Anticommuting sets for eight Majorana fermions with nine couplings

The γᵢ are Hermitian, with γᵢγⱼ + γⱼγᵢ = 2δᵢⱼ, and act on 16 states, of both fermion parities. A string is a Hermitian product such as iγ₁γ₂, and squares to 1. Enclose the lowest eigenvalue E₀ of
  (a) H = −2iγ₃γ₄ − 3iγ₃γ₈ − 2iγ₄γ₆ − 3iγ₆γ₈ + γ₁γ₂γ₄γ₈ − γ₁γ₃γ₅γ₆ − γ₁γ₃γ₆γ₇ + 2γ₃γ₅γ₆γ₇ + γ₃γ₅γ₆γ₈
  (b) H = −iγ₃γ₄ + iγ₃γ₈ − 2iγ₄γ₆ + 3iγ₆γ₈ − 3γ₁γ₂γ₄γ₈ + 2γ₁γ₃γ₅γ₆ − 2γ₁γ₃γ₆γ₇ + γ₃γ₅γ₆γ₇ + 2γ₃γ₅γ₆γ₈

Bounds are rounded outwards (lower ones down, upper ones up). Percentages come from the rounded numbers as printed.

(a) Giving each term its own lowest eigenvalue, E₀ ≥ −16. These terms anticommute:
  iγ₃γ₄ with iγ₃γ₈, iγ₄γ₆, γ₁γ₂γ₄γ₈, γ₁γ₃γ₅γ₆, γ₁γ₃γ₆γ₇, γ₃γ₅γ₆γ₇, γ₃γ₅γ₆γ₈
  iγ₃γ₈ with iγ₆γ₈, γ₁γ₂γ₄γ₈, γ₁γ₃γ₅γ₆, γ₁γ₃γ₆γ₇, γ₃γ₅γ₆γ₇
  iγ₄γ₆ with iγ₆γ₈, γ₁γ₂γ₄γ₈, γ₁γ₃γ₅γ₆, γ₁γ₃γ₆γ₇, γ₃γ₅γ₆γ₇, γ₃γ₅γ₆γ₈
  iγ₆γ₈ with γ₁γ₂γ₄γ₈, γ₁γ₃γ₅γ₆, γ₁γ₃γ₆γ₇, γ₃γ₅γ₆γ₇
  γ₁γ₂γ₄γ₈ with γ₁γ₃γ₅γ₆, γ₁γ₃γ₆γ₇, γ₃γ₅γ₆γ₈
  γ₁γ₃γ₅γ₆ with γ₁γ₃γ₆γ₇, γ₃γ₅γ₆γ₇, γ₃γ₅γ₆γ₈
  γ₁γ₃γ₆γ₇ with γ₃γ₅γ₆γ₇
  γ₃γ₅γ₆γ₇ with γ₃γ₅γ₆γ₈
A sum Σ aP of mutually anticommuting strings squares to Σ a², so it is at least −√(Σ a²). Splitting the terms into such groups,
  −2iγ₃γ₄ − 2iγ₄γ₆ + γ₁γ₂γ₄γ₈ + γ₃γ₅γ₆γ₈ ≥ −√(4 + 4 + 1 + 1) = −√10
  −γ₁γ₃γ₅γ₆ − γ₁γ₃γ₆γ₇ + 2γ₃γ₅γ₆γ₇ − 3iγ₃γ₈ − 3iγ₆γ₈ ≥ −√(1 + 1 + 4 + 9 + 9) = −2√6
and E₀ ≥ −2√6 − √10 ≥ −8.0613.

Putting a = ⟨P⟩ gives Σ⟨P⟩² ≤ 1 on any such set. These inequalities can be added with weights, even where the sets overlap. The weighted sets
  3 × {iγ₃γ₈, iγ₆γ₈, γ₁γ₃γ₅γ₆, γ₁γ₃γ₆γ₇, γ₃γ₅γ₆γ₇}
  4 × {iγ₃γ₈, iγ₆γ₈, γ₁γ₂γ₄γ₈, γ₁γ₃γ₅γ₆, γ₁γ₃γ₆γ₇}
  5 × {iγ₃γ₄, iγ₄γ₆, γ₁γ₃γ₅γ₆, γ₃γ₅γ₆γ₇, γ₃γ₅γ₆γ₈}
add up to 5⟨iγ₃γ₄⟩² + 7⟨iγ₃γ₈⟩² + 5⟨iγ₄γ₆⟩² + 7⟨iγ₆γ₈⟩² + 4⟨γ₁γ₂γ₄γ₈⟩² + 12⟨γ₁γ₃γ₅γ₆⟩² + 7⟨γ₁γ₃γ₆γ₇⟩² + 8⟨γ₃γ₅γ₆γ₇⟩² + 5⟨γ₃γ₅γ₆γ₈⟩² ≤ 12. By Cauchy–Schwarz, with each squared coupling divided by its coefficient in that sum,
  ⟨H⟩² ≤ 12·(4/5 + 9/7 + 4/5 + 9/7 + 1/4 + 1/12 + 1/7 + 4/8 + 1/5) = 2246/35,
so E₀ ≥ −8.0108.

For an upper bound, start from the uniform mixture with iγ₄γ₆ = iγ₃γ₈ = 1. With c = cos θ and s = sin θ, U = exp(iθG/2) has U†PU = cP + i·sPG if P anticommutes with G. Apply U in turn for
  G = iγ₃γ₆, c₁ = 21/29, s₁ = 20/29
  G = γ₅γ₆γ₇γ₈, c₂ = 12/13, s₂ = 5/13
Only products of the fixed strings have nonzero means in the starting state, so ⟨iγ₃γ₄⟩ = ⟨iγ₆γ₈⟩ = s₁ = 20/29, ⟨iγ₃γ₈⟩ = ⟨iγ₄γ₆⟩ = c₁c₂ = 252/377, ⟨γ₁γ₂γ₄γ₈⟩ = ⟨γ₁γ₃γ₅γ₆⟩ = ⟨γ₁γ₃γ₆γ₇⟩ = ⟨γ₃γ₅γ₆γ₈⟩ = 0, ⟨γ₃γ₅γ₆γ₇⟩ = −c₁s₂ = −105/377. This gives ⟨H⟩ = −2·(20/29) − 3·(252/377) − 2·(252/377) − 3·(20/29) + 2·(−105/377) = −2770/377 ≤ −7.3474.

Hence −8.0108 ≤ E₀ ≤ −7.3474, a gap of 9.0% of the trial energy's depth below the spectrum's mean (at 0). Numerically (uncertified) E₀ ≈ −7.9708, so the upper bound has 94% of the slack.

(b) Term by term, E₀ ≥ −17. Grouping the terms,
  −iγ₃γ₄ − 2iγ₄γ₆ + γ₃γ₅γ₆γ₇ + 2γ₃γ₅γ₆γ₈ ≥ −√(1 + 4 + 1 + 4) = −√10
  2γ₁γ₃γ₅γ₆ − 2γ₁γ₃γ₆γ₇ + iγ₃γ₈ − 3γ₁γ₂γ₄γ₈ + 3iγ₆γ₈ ≥ −√(4 + 4 + 1 + 9 + 9) = −3√3
and E₀ ≥ −3√3 − √10 ≥ −8.3585.

The weighted sets
  4 × {iγ₄γ₆, iγ₆γ₈, γ₁γ₂γ₄γ₈, γ₁γ₃γ₅γ₆, γ₁γ₃γ₆γ₇}
  4 × {iγ₃γ₈, iγ₆γ₈, γ₁γ₂γ₄γ₈, γ₁γ₃γ₅γ₆, γ₁γ₃γ₆γ₇}
  3 × {iγ₃γ₄, iγ₄γ₆, γ₁γ₃γ₅γ₆, γ₃γ₅γ₆γ₇, γ₃γ₅γ₆γ₈}
  2 × {iγ₃γ₄, iγ₄γ₆, γ₁γ₂γ₄γ₈, γ₁γ₃γ₅γ₆, γ₃γ₅γ₆γ₈}
add up to 5⟨iγ₃γ₄⟩² + 4⟨iγ₃γ₈⟩² + 9⟨iγ₄γ₆⟩² + 8⟨iγ₆γ₈⟩² + 10⟨γ₁γ₂γ₄γ₈⟩² + 13⟨γ₁γ₃γ₅γ₆⟩² + 8⟨γ₁γ₃γ₆γ₇⟩² + 3⟨γ₃γ₅γ₆γ₇⟩² + 5⟨γ₃γ₅γ₆γ₈⟩² ≤ 13. By Cauchy–Schwarz,
  ⟨H⟩² ≤ 13·(1/5 + 1/4 + 4/9 + 9/8 + 9/10 + 4/13 + 4/8 + 1/3 + 4/5) = 22747/360,
so E₀ ≥ −7.9490.

For an upper bound, start from the uniform mixture with iγ₃γ₄ = 1, iγ₆γ₈ = −1. Apply U in turn for
  G = γ₄γ₅γ₆γ₈, c₁ = 3/5, s₁ = −4/5
  G = γ₁γ₂γ₄γ₆, c₂ = 15/17, s₂ = 8/17
  G = iγ₃γ₆, c₃ = 15/17, s₃ = −8/17
  G = γ₁γ₃γ₇γ₈, c₄ = 15/17, s₄ = 8/17
Then ⟨iγ₃γ₄⟩ = c₁c₂c₃c₄ = 2025/4913, ⟨iγ₃γ₈⟩ = c₂s₃ = −120/289, ⟨iγ₄γ₆⟩ = −c₁c₂s₃ = 72/289, ⟨iγ₆γ₈⟩ = −c₂c₃c₄ = −3375/4913, ⟨γ₁γ₂γ₄γ₈⟩ = s₂ = 8/17, ⟨γ₁γ₃γ₅γ₆⟩ = ⟨γ₃γ₅γ₆γ₇⟩ = 0, ⟨γ₁γ₃γ₆γ₇⟩ = c₂c₃s₄ = 1800/4913, ⟨γ₃γ₅γ₆γ₈⟩ = s₁c₂ = −12/17. This gives ⟨H⟩ = −2025/4913 − 120/289 − 2·(72/289) + 3·(−3375/4913) − 3·(8/17) − 2·(1800/4913) + 2·(−12/17) ≤ −6.9428.

Hence −7.9490 ≤ E₀ ≤ −6.9428, a gap of 14% of the trial energy's depth below the spectrum's mean (at 0). Numerically E₀ ≈ −7.8102, so the upper bound has 86% of the slack.